Frustrating spins 1/2 on a pentagonal prism

All 10 sites have spin s = 1/2. H = Σ J Sᵢ·Sⱼ over 15 bonds:
J = 2 on 1–6, 2–7, 3–8, 5–10
J = 1 on 1–2, 1–5, 2–3, 4–5, 6–7, 6–10, 7–8, 8–9
J = x on 3–4, 4–9, 9–10
As x rises from 0, bound the first point x* at which the ground state's total spin changes.

Bounds are rounded outwards (lower ones down, upper ones up), and the intercepts and slopes of the states' lines are rounded up. Percentages come from the printed bounds.

Write H = A + xB. For x ≤ 0, Lieb–Mattis applies to the sublattices {1,3,4,7,9,10} and {2,5,6,8}, of spins 6×1/2 = 3 and 4×1/2 = 2, so S = 1. Let E be the lowest energy with S = 1, and F that of the other 5 sectors. Certified diagonalization (<0.1 s) gives, at x = 0:
S | multiplets | energy ≥ | slope ⟨B⟩ ≤
0 | 42 | −6.870 | −1.034
1 | 90 | −6.907 | 0.390
2 | 75 | −5.237 | 0.473
3 | 35 | −2.881 | 0.604
4 | 9 | 0.236 | 0.721
The one sector left out has energy ≥ 3.999.

Split B into solvable pieces, with S(…) summing spins:
  0.5 S₄·S(3,9) ≥ −0.5×(1/2)×(1 + 1) = −0.5; likewise S₉·S(4,10)
  0.5 S₃·S₄ ≥ −0.5×(1/2)×(1/2 + 1) = −0.375; likewise S₉·S₁₀
Pairs in several pieces get their full J: 2×0.5 = 1 on 3–4, 4–9 (and pairs equivalent by symmetry). So B ≥ −2×0.5 − 2×0.375 = −1.75. By Weyl, F ≥ −6.87 − 1.75x while E's state at x = 0 gives E ≤ −6.906 + 0.39x, so x* ≥ 0.036/2.14 ≥ 0.0168.

E and F are concave, so they lie above their chords and below their states' lines ⟨A⟩ + x⟨B⟩. The spin holds while one of E's lines is under F's chords, and has changed once one of F's lines is under E's chords. A coarse scan first finds the spin changed at x = 0.5, so start there.
x = 0.5: E ≥ −6.768 with line −6.833 + 0.131x, and F ≥ −7.4 (S = 0) with line −6.857 − 1.084x.
  −6.906 + 0.39x minus F's chord is −0.036 at 0 and 0.689 at 0.5, so x* ≥ 0.5×0.036/0.725 ≥ 0.0248.
  S = 0's line from x = 0, −6.869 − 1.034x, minus E's chord is 0.038 at 0 and −0.618 at 0.5, so x* ≤ 0.5×0.038/0.656 ≤ 0.0290.
x = 0.027: E ≥ −6.8957 with line −6.9059 + 0.3799x, and F ≥ −6.8972 (S = 0) with line −6.8691 − 1.0376x.
  −6.9059 + 0.3799x minus F's chord is −0.0359 at 0 and 0.0015573 at 0.027, so x* ≥ 0.027×0.0359/0.0374573 ≥ 0.02587.
  −6.8691 − 1.0376x minus E's chord is 0.0379 at 0 and −0.0014152 at 0.027, so x* ≤ 0.027×0.0379/0.0393152 ≤ 0.02603.

So 0.02587 ≤ x* ≤ 0.02603. The width is 0.62% of the lower end, and Weyl's bound reached 65% of that end. To first order in x, S = 0 would cross at (−6.87 + 6.907)/(0.39 + 1.034) ≈ 0.0260. Classical spins start to cant near 0.135. Further diagonalization finds a ground state with S = 0 at x = 0.0261, 0.5, 1, 1.5, 2, 3, 5 and 10.